Band bottom of a hexagonal array of antidots with space group P6̄m2

A particle in the infinite continuum has H = −∇²/(4π²) + V. The cell is spanned by two unit vectors 120° apart and a perpendicular one of length 0.8. With centres in fractional coordinates, V = 1 in a ball of radius 0.15 centred at (0, 0, 1/2); V = 1 in a ball of radius 0.31 centred at (1/3, 2/3, 0); and V = 0 elsewhere. Bound its least energy E₀.

Bounds are rounded outwards (lower ones down, upper ones up), and each term in a sum's upper bound is rounded up. Percentage widths come from the printed numbers.

The balls fill f = (4π/3)×0.15³/(0.8×√3/2) ≈ 0.020405 and (4π/3)×0.31³/(0.8×√3/2) ≈ 0.180116 of the cell. So ⟨V⟩ ≈ 0.20052, its variance is σ² ≈ 0.1603, and 0 ≤ E₀ ≤ 0.2006. Wave vectors are listed in the reciprocal basis, so exp(2πi G·r) is periodic for integers G = (h, j, l), and |G|² = (4/3)[h² + hj + j² + 1.171875l²]. The ground state is periodic, and every wave but the constant has kinetic energy t = |G|² ≥ 4/3. Temple's bound is ⟨V⟩ − σ²/(4/3 − ⟨V⟩) ≥ 0.059. Capping all those t at 4/3 lowers H to 4/3 + V minus 4/3 times the projector on the constant. So E is a lower bound if 4/3 + V − E is positive, with harmonic mean at least 4/3. At E = 0.1208 that mean is 1/(0.020405/(4/3 + 0.8792) + 0.180116/(4/3 + 0.8792) + 0.799479/(4/3 − 0.1208)) ≈ 1.33338.

The Fourier coefficients are V(G) = Σ V f F S, where F = 3(sin x − x cos x)/x³ at x = 2π|G| × radius, and S is the mean of exp(−2πi G·r) over the centres. Let w sum |V(G)|² over a set of equivalent G, so that by Parseval the w total σ². Off the constant, H ≥ t, so by the Schur complement any E below 4/3 with Σ w/(t − E) ≤ ⟨V⟩ − E is a lower bound. Try E = 0.1245, with F and w calculated from unrounded values:

G | count | t | x | F | S | w | w/(t − 0.1245) ≤
(1, 0, 0) | 6 | 4/3 | 1.09, 2.25 | 0.886, 0.577 | 1, −0.5 − 0.866i | 0.055581 | 0.04598
(0, 0, 1) | 2 | 1.5625 | 1.18, 2.43 | 0.868, 0.520 | −1, 1 | 0.011527 | 0.00802
(1, 0, 1) | 12 | 139/48 | 1.60, 3.31 | 0.765, 0.255 | −1, −0.5 − 0.866i | 0.0368034 | 0.01329
(1, 1, 0) | 6 | 4 | 1.88, 3.90 | 0.687, 0.109 | 1, 1 | 0.0068207 | 0.00176
(2, 0, 0) | 6 | 16/3 | 2.18, 4.50 | 0.600, −0.0007 | 1, −0.5 + 0.866i | 0.0009079 | 0.00018
(1, 1, 1) | 12 | 5.5625 | 2.22, 4.59 | 0.586, −0.014 | −1, 1 | 0.002507 | 0.00047
(0, 0, 2) | 2 | 6.25 | 2.36, 4.87 | 0.544, −0.045 | 1, 1 | 1.70×10⁻⁵ | 0.00001
(2, 0, 1) | 12 | 331/48 | 2.47, 5.11 | 0.507, −0.066 | −1, −0.5 + 0.866i | 0.001492 | 0.00023

The remaining 0.04464, or 28% of σ², has t ≥ 91/12 and adds at most 0.00599. The total, 0.07593, is under ⟨V⟩ − E ≥ 0.07602, so E₀ ≥ 0.1245, which beats 0.1208.

Now keep all waves below t = Λ, and write [g] for a function's matrix in them. Schur's bound subtracts ([V²] − [V]²)/(Λ − E) from [V]. Capping the kinetic energy at Λ replaces [V] by [1/(Λ + V − E)]⁻¹ − Λ + E, since a positive g is at least [1/g]⁻¹. Either way, E is a lower bound if t plus that matrix has no eigenvalue below E.

waves | Λ | Ritz (upper) | Schur | capped | width/(⟨V⟩ − E₀) | time
1 | 4/3 | 0.201 | 0.073 | 0.120 | 160% | 4 ms
21 | 4 | 0.154 | 0.141 | 0.143 | 22% | 7 ms
47 | 6.90 | 0.1519 | 0.1463 | 0.1468 | 10% | 12 ms
149 | 14.1 | 0.1503 | 0.1487 | 0.1487 | 3.2% | 75 ms
393 | 26.9 | 0.15002 | 0.14940 | 0.14941 | 1.2% | 0.8 s
977 | 148/3 | 0.14990 | 0.14965 | 0.14965 | 0.49% | 8.8 s

So 0.14965 ≤ E₀ ≤ 0.14990. The table's percentages take ⟨V⟩ − E₀ as 0.05062. From 149 waves on, the width falls about as Λ^−1.5. The Ritz state has kinetic energy 0.038, and 1.8% and 9.4% of its weight in the two sets of balls, which fill 2.0% and 18%.

Second-order perturbation theory has Σw/t ≈ 0.041686 + 0.007377 + 0.012709 + 0.001705 + 0.000170 + 0.000451 + 0.000003 + 0.000216, plus at most 0.00589. Its energy, in [0.1303, 0.1363], is provably too low.

At other strengths:

V scaled by | ⟨V⟩ | capped, one wave | E₀ from 393 waves
−1 | −0.2005 | −0.3767 | [−0.29062, −0.28964]
0.25 | 0.0501 | 0.0434 | [0.04622, 0.04627]
1 | 0.2005 | 0.1208 | [0.14941, 0.15002]
4 | 0.8021 | 0.2086 | [0.3407, 0.3462]